A four-state model of the dipole moment μ_z of thioxanthone, bounded by hand

Thioxanthone, C₁₃H₈OS, has the SMILES O=c1c2ccccc2sc2ccccc12, whose order numbers its heavy atoms. It is held planar, with these (y, z) in Å and their images under y → −y: O1 (0, 2.50), C2 (0, 1.27), C3 (−1.28, 0.52), C4 (−2.47, 1.27), C5 (−3.71, 0.66), C6 (−3.79, −0.74), C7 (−2.63, −1.50), C8 (−1.36, −0.89), S9 (0, −1.94). Hydrogens lie on the outer bisectors, with C–H = 1.09 Å. Take the Coulomb Hamiltonian Ĥ of 8 of its 16 valence π electrons (102 electrons in all are frozen) in 8 orbitals: π₅² π₆² π₇² π₈² of Hartree–Fock (RHF) in 6-31G, and the lowest 4 of the 7 virtual π combinations closest to the STO-3G space. A is the dipole moment μ_z, Σqz over all charges q, about the centre of nuclear charge (in D).

Keep only the RHF determinant Φ and the normalized parts π₅ π₇ → π₁₀ π₁₁ of ĤΦ, π₈ → π₉ of AΦ and π₆² → π₉² of ĤΦ. In that order, rounding defines a finite model. With rows separated by semicolons, the energy above Φ's, in 0.01 Eh, is
H = [0, 5, 0, 4; 5, 86, 0, 0; 0, 0, 29, 2; 4, 0, 2, 64],
and A = −2.649 + 0.1B, with
B = [0, 0, 55, 0; 0, 4, 0, 0; 55, 0, −55, 0; 0, 0, 0, −28].
Enclose ⟨B⟩ in the lowest eigenvector ψ of H, whose eigenvalue is E₀. Bounds are rounded outwards.

The bounds on s² and 2sΔ, and the second proof's energy U, are rounded up before they are used. Widths and the percentage come from the printed numbers.

Without its first row and column, H has Gershgorin discs that start at 86, 29 − 2 = 27 and 64 − 2 = 62. By interlacing, its second eigenvalue is at least β = 27. The discs of B give −110 ≤ B ≤ 55. A trial vector with mean energy U and variance σ² is within an angle of ψ whose sine s obeys s² ≤ σ²/(σ² + (β − U)²). If B has mean b and variance Δ² in it, splitting ψ along and across it gives b − 2sΔ − s²(b + 110) ≤ ⟨B⟩ ≤ b + 2sΔ + s²(55 − b).

Φ itself has U = b = 0, σ² = 5² + 4² = 41 and Δ² = 55² = 3025. So s² ≤ 41/(41 + 27²) ≈ 0.0533, 2sΔ ≤ 25.4, and ⟨B⟩ lies in [−32, 29].

First-order perturbation theory gives (1, −5/86, 0/29, −4/64), and 20 times that rounds to v = (20, −1, 0, −1). Then v·v = 402, Hv = (−9, 14, −2, 16) and Bv = (0, −4, 1100, 28), so U = −210/402 ≈ −0.52239, σ² = 537/402 − U² ≈ 1.0629, b = −24/402 ≈ −0.060 and Δ² = 1210800/402 − b² ≈ 3012. So s² ≤ 1.0629/(1.0629 + 27.522²) ≈ 0.00141, 2sΔ ≤ 4.13, and ⟨B⟩ lies in [−4.4, 4.2].

Correcting each entry but the first by its residual over H_ii − U gives (20, −1 − 13.5/86.5, 2/29.5, −1 − 15.5/64.5), and 5 times that rounds to v = (100, −6, 0, −6). Then v·v = 10072, Hv = (−54, −16, −12, 16) and Bv = (0, −24, 5500, 168), so U = −5400/10072 ≈ −0.5361398, σ² = 3572/10072 − U² ≈ 0.067201, b = −864/10072 ≈ −0.086 and Δ² = 30278800/10072 − b² ≈ 3006. So s² ≤ 0.067201/(0.067201 + 27.536²) ≈ 8.87×10⁻⁵, 2sΔ ≤ 1.04, and ⟨B⟩ lies in [−1.2, 1.0].

A second proof needs no gap. If H + λB − L is positive, its mean in ψ gives λ⟨B⟩ ≥ L − E₀ ≥ L − U, with U = −0.5361 from the last v. Each L is just under the lowest eigenvalue of H + λB, found numerically, at the best of 12 round λ of each sign. For λ = 0.005 and L = −0.5381 that matrix is [0.5381, 5, 0.275, 4; 5, 86.5581, 0, 0; 0.275, 0, 29.2631, 2; 4, 0, 2, 64.3981]. Eliminating from the last row up, exactly but shown rounded, leaves [0.28965, 5, 0.15077; 5, 86.5581, 0; 0.15077, 0, 29.20099], then [0.28887, 5; 5, 86.5581], and finally 0.28887 − 5²/86.5581 ≈ 4×10⁻⁵. All pivots are positive, so ⟨B⟩ ≥ (−0.5381 + 0.5361)/0.005 = −0.4.

For λ = −0.005 and L = −0.5417 that matrix is [0.5417, 5, −0.275, 4; 5, 86.5217, 0, 0; −0.275, 0, 29.8167, 2; 4, 0, 2, 64.6817]. Eliminating from the last row up, exactly but shown rounded, leaves [0.29433, 5, −0.39868; 5, 86.5217, 0; −0.39868, 0, 29.75486], then [0.28899, 5; 5, 86.5217], and finally 0.28899 − 5²/86.5217 ≈ 5×10⁻⁵. All pivots are positive, so ⟨B⟩ ≤ (−0.5417 + 0.5361)/(−0.005) = 1.12.

The second proof's interval is 1.4 times narrower than the first proof's best. Together they put ⟨B⟩ in [−0.4, 1], and this model's ⟨A⟩ in [−2.689, −2.549] D. Diagonalization (uncertified) gives E₀ = −0.5373, a second eigenvalue of 28.9 against β = 27, and ⟨B⟩ = 0.364, of whose size the width is 385%. With all ¹A₁ states of these orbitals, ⟨A⟩ would be −2.71; the bounds cover neither the truncation nor the rounding.